Lowest level of a crossing of two quantum wells with 100 meV barriers

In this cross-section the outer rectangles reach to infinity. The inner column is 5 nm wide, and the inner row is 4 nm high.

 1  [2]  3
[4] [5] [6]
 7  [8]  9

Brackets mark the well material, with V = 0 and effective mass m = 0.35. Elsewhere V = 100 meV and m = 0.4. Bound the lowest level E of −∇·c∇ + V in the plane, where c = (38.1/m) meV·nm², and its binding energy below the continuum of the quantum wells. Where is the coarse lower bound's slack?

Bounds, including those on the binding energy, are rounded outwards (lower ones down, upper ones up). Gaps and binding energies come from the printed bounds.

In meV and nm, c = 108.9 in the well and 95.25 outside. Motion along any one column or row costs at least that line's one-dimensional lowest level ε.

line | well widths | ε ≥
column 1, 4, 7 | 4 nm | 26.9
column 2, 5, 8 | unbounded | 0
column 3, 6, 9 | 4 nm | 26.9
row 1, 2, 3 | 5 nm | 20.2
row 4, 5, 6 | unbounded | 0
row 7, 8, 9 | 5 nm | 20.2

The outermost lines put the continuum's edge between 20.2098 and 20.2099. With ε as the potential along the other axis, and the smaller c throughout, the adiabatic bound is E ≥ 11.3 by columns and 11.7 by rows. Hard walls around a 5 nm strip give E ≤ 108.9×π²/25 ≤ 43.0, too high to show binding.

Hersch's method gives each shared border its own number p, and adds p∫ψ² over that border to the energy on one side and −p∫ψ² on the other, which changes nothing in total. Each rectangle then separates into intervals with these Robin coefficients at their ends (c∂ψ/∂n + pψ = 0), and E is at least the lowest rectangle's level. The table gives each interval's two coefficients and its ground state, with rounded constants and coordinates measured within the rectangle, and adds up the exact levels, each rounded down.

rectangle | x ends: ground state | y ends: ground state | level ≥
1 | (open, −70): exp(0.735x) | (−56, open): exp(−0.588y) | 100 − 51.5 − 33.0 = 15.5
2 | (70, 70): sin(0.404x + 0.56) | (−16, open): exp(−0.147y) | 17.7 − 2.4 = 15.3
3 | (−70, open): exp(−0.735x) | (−56, open): exp(−0.588y) | 100 − 51.5 − 33.0 = 15.5
4 | (open, −24): exp(0.220x) | (56, 56): cos(0.435y − 0.87) | −5.3 + 20.5 = 15.2
5 | (24, 24): cos(0.272x − 0.68) | (16, 16): cos(0.259y − 0.52) | 8.0 + 7.2 = 15.2
6 | (−24, open): exp(−0.220x) | (56, 56): cos(0.435y − 0.87) | −5.3 + 20.5 = 15.2
7 | (open, −70): exp(0.735x) | (open, −56): exp(0.588y) | 100 − 51.5 − 33.0 = 15.5
8 | (70, 70): sin(0.404x + 0.56) | (open, −16): exp(0.147y) | 17.7 − 2.4 = 15.3
9 | (−70, open): exp(−0.735x) | (open, −56): exp(0.588y) | 100 − 51.5 − 33.0 = 15.5

Hence E ≥ 15.2, set by rectangles 4, 5 and 6. Subdividing tightens this. Each row below uses the optimal p on its grid for the lower bound, and Rayleigh–Ritz with piecewise biquadratic functions for the upper one. Those end in exponential tails.

parts per inner side | per open side | numbers p | lower | upper | gap/binding | time
1 | 1 | 12 | 15.37 | 18.54 | 82% | 5 ms
2 | 2 | 60 | 16.07 | 16.43 | 9.3% | 10 ms
4 | 4 | 264 | 16.238 | 16.334 | 2.5% | 30 ms
8 | 8 | 1104 | 16.299 | 16.325 | 0.67% | 0.1 s
16 | 17 | 4900 | 16.3174 | 16.3238 | 0.16% | 0.5 s

It binds by 3.8860 to 3.8925 meV (the table divides by the first), where the adiabatic bound allows 8.6 and the certificate 5.1.

With undivided rectangles, the best p makes all 9 levels equal, and their Lagrange multipliers act as probabilities. On the best trial state the 9 inequalities have a total slack of 16.3238 − 15.37 ≈ 0.95. The shares, uncertified, are:

rectangle | multiplier | trial probability | slack
5 | 31.5% | 36.7% | 6.9%
2, 8 (each) | 21.7% | 20.8% | 7.5%
4, 6 (each) | 10.2% | 8.3% | 8.6%
1, 3, 7, 9 (each) | 1.2% | 1.3% | 15.2%
sum as rounded | 100.1% | 100.1% | 99.9%